Contact forces on a line: energy bounds for AAAABBB with masses 4 : 3

Particles on a continuous line, at zero total momentum, have H = Σpᵢ²/2mᵢ − Σgᵢⱼ δ(xᵢ − xⱼ), with ħ = 1, masses m_A = 4 and m_B = 3, and couplings g_AA = 3, g_AB = 4 and g_BB = 0. Like particles are bosons. Bound the bottom E of the spectrum of AAAABBB, and test its stability.

Bounds given as decimals are rounded outwards (lower ones down, upper ones up), and decimal values of ε down. Percentages come from the printed numbers.

Pairs. If the kinetic energy is shared out as Σaᵢⱼpᵢⱼ², with pᵢⱼ conjugate to xᵢ − xⱼ, each attractive pair contributes at least −g²/4a. With μ the reduced mass, the naive a = 1/(12μ) drops the pairs' overall motion, and Hall and Post's a = (mᵢ + mⱼ)/(2μΣm) does not. Their optimized version also mixes spectators' momenta into each pᵢⱼ (particles are numbered alphabetically). Percentages are gaps to the best upper bound, relative to its size.
The attractive pairs AA and AB get a = (1/24, 7/144) and E ≥ 6 × (−54) + 12 × (−576/7) = −9180/7 (158%), or a = (2/25, 49/600) and E ≥ 6 × (−225/8) + 12 × (−2400/49) ≥ −756.6 (49%). With p₁₂ = (p₁ − p₂)/2 and p₁₅ = (p₁ − p₅)/2 + (1/12)(p₂ + p₃ + p₄) + (29/216)(p₆ + p₇), the shares can be a = (0.071211, 0.10327), rounded down, and E ≥ −654.4 (29%).

Orderings. Cut space into the orderings of the particles, and split each contact's g into shares y and y′ for the two orderings that meet there. In one ordering, give the particles numbers u that step up by y from left to right. Completing the squares |∂ᵢΨ + 2mᵢuᵢΨ|², with Σmu shifted to 0, absorbs those shares and leaves the energy ε = −2[Σmu² − (Σmu)²/Σm], so E ≥ min ε. One choice is y = g/2. Another is Barta's, 2mᵢuᵢ = −∂ᵢ ln ψ for ψ = exp(−Σκᵢⱼ|xᵢ − xⱼ|) with κ = μg, and then ε is ψ's local energy. Mirror images are counted together.
Here κ = 6 (AA), 48/7 (AB) and 0 (BB).
ordering | ε for y = g/2 | 2mu from ψ | its ε
AAAABBB | −7452/25 | −270/7, −186/7, −102/7, −18/7, 192/7, 192/7, 192/7 | −33210/49
AAABABB | −546 | −270/7, −186/7, −102/7, 96/7, 78/7, 192/7, 192/7 | −29322/49
AAABBAB | −10482/25 | −270/7, −186/7, −102/7, 96/7, 96/7, 174/7, 192/7 | −27738/49
AAABBBA | −6738/25 | −270/7, −186/7, −102/7, 96/7, 96/7, 96/7, 270/7 | −28458/49
AABAABB | −13397/25 | −270/7, −186/7, 0, −6/7, 78/7, 192/7, 192/7 | −26490/49
AABABAB | −19018/25 | −270/7, −186/7, 0, −6/7, 96/7, 174/7, 192/7 | −3558/7
AABABBA | −13738/25 | −270/7, −186/7, 0, −6/7, 96/7, 96/7, 270/7 | −25626/49
AABBAAB | −10493/25 | −270/7, −186/7, 0, 0, 90/7, 174/7, 192/7 | −24378/49
AABBABA | −12682/25 | −270/7, −186/7, 0, 0, 90/7, 96/7, 270/7 | −25098/49
AABBBAA | −260 | −270/7, −186/7, 0, 0, 0, 186/7, 270/7 | −26874/49
ABAAABB | −12198/25 | −270/7, −96/7, −90/7, −6/7, 78/7, 192/7, 192/7 | −24714/49
ABAABAB | −17533/25 | −270/7, −96/7, −90/7, −6/7, 96/7, 174/7, 192/7 | −23130/49
ABAABBA | −12517/25 | −270/7, −96/7, −90/7, −6/7, 96/7, 96/7, 270/7 | −23850/49
ABABAAB | −18127/25 | −270/7, −96/7, −90/7, 0, 90/7, 174/7, 192/7 | −22602/49
ABABABA | −832 | −270/7, −96/7, −90/7, 0, 90/7, 96/7, 270/7 | −23322/49
ABBAAAB | −414 | −270/7, −96/7, −96/7, 6/7, 90/7, 174/7, 192/7 | −23130/49
BAAAABB | −10053/25 | −192/7, −174/7, −90/7, −6/7, 78/7, 192/7, 192/7 | −23994/49
BAAABAB | −15102/25 | −192/7, −174/7, −90/7, −6/7, 96/7, 174/7, 192/7 | −22410/49
BAABAAB | −623 | −192/7, −174/7, −90/7, 0, 90/7, 174/7, 192/7 | −3126/7
Halving is limited by ABABABA, where u = (0, 2, 4, 6, 8, 10, 12) and E ≥ −2[1316 − 150²/25] = −832 (64%). Barta's choice is limited by AAAABBB, and gives E ≥ −33210/49 (34%).

Best shares. Maximizing min ε, with y + y′ ≥ g at each contact, is a convex problem, whose solution is rounded here. The last column compares its multipliers with the orderings' probabilities in the best one-term trial state, each rounded so that they add up to 1.
ordering | y | ε | probability
AAAABBB | 1.5, 1.5, 1.5, 3.779, 0, 0 | −508.8 | 0.051 / 0.041
AAABABB | 1.5, 1.5, 3.071, 0.221, 2.454, 0 | −508.7 | 0.055 / 0.048
AAABBAB | 1.5, 1.5, 3.305, 0, 1.546, 1.269 | −508.7 | 0.051 / 0.048
AAABBBA | 1.5, 1.5, 3.539, 0, 0, 2.731 | −508.7 | 0.037 / 0.035
AABAABB | 1.5, 2.445, 0.929, 1.5, 2.647, 0 | −508.8 | 0.060 / 0.056
AABABAB | 1.5, 2.625, 0.695, 1.872, 1.353, 1.395 | −508.9 | 0.057 / 0.056
AABABBA | 1.5, 2.814, 0.461, 2.173, 0, 2.605 | −508.7 | 0.041 / 0.041
AABBAAB | 1.5, 2.819, 0, 2.128, 1.5, 1.576 | −508.7 | 0.055 / 0.056
AABBABA | 1.5, 3.009, 0, 1.827, 0.834, 2.424 | −508.7 | 0.041 / 0.041
AABBBAA | 1.5, 3.166, 0, 0, 3.166, 1.5 | −508.8 | 0.017 / 0.017
ABAAABB | 1.878, 1.555, 1.5, 1.5, 2.809, 0 | −508.8 | 0.067 / 0.066
ABAABAB | 2.015, 1.375, 1.5, 2.088, 1.191, 1.51 | −508.7 | 0.064 / 0.066
ABAABBA | 2.17, 1.186, 1.5, 2.388, 0, 2.49 | −508.8 | 0.048 / 0.049
ABABAAB | 2.153, 1.181, 1.375, 1.912, 1.5, 1.691 | −508.7 | 0.063 / 0.066
ABABABA | 2.309, 0.991, 1.612, 1.612, 0.991, 2.309 | −509.0 | 0.024 / 0.024
ABBAAAB | 2.335, 0, 2.625, 1.5, 1.5, 1.83 | −508.8 | 0.062 / 0.066
BAAAABB | 2.122, 1.5, 1.5, 1.5, 3.003, 0 | −508.8 | 0.084 / 0.090
BAAABAB | 1.985, 1.5, 1.5, 2.325, 0.997, 1.665 | −508.7 | 0.082 / 0.089
BAABAAB | 1.847, 1.5, 1.675, 1.675, 1.5, 1.847 | −508.9 | 0.041 / 0.045
So E ≥ −509.0, and with six decimals in y, E ≥ −508.8 (0.28%, 0.2 s).

Upper bounds. The state exp(−Σ c × gap between neighbours) is continuous if each rate c depends only on the two groups that the gap separates, and an ordering then has weight Π1/c, as does its mirror image.
Barta's ψ has c = 270/7 (A|AAABBB), 192/7 (B|AAAABB), 456/7 (AA|AABBB), 366/7 (AB|AAABB), 384/7 (BB|AAAAB), 558/7 (AAA|ABBB), 456/7 (AAB|AABB), 66 (ABB|AAAB) and 576/7 (BBB|AAAA), and the weighted mean of its ε gives E ≤ −505.3. Rates (38, 28, 64, 54, 54, 77, 66, 66, 77) give −506.7, and a sum of six such terms gives −507.4 (14 s).

Result. The same method bounds the fragments, whose energies are the break-up thresholds. For the whole cluster, −508.8 ≤ E ≤ −507.4. The thresholds obey E(AAAABB) ≥ −357.9, E(AAABBB) ≥ −292.5, E(AAAAB) + E(BB) ≥ −217.2 and E(AAABB) + E(AB) ≥ −213.4, and the rest are no lower than the last, so AAAABBB is stable by at least 149.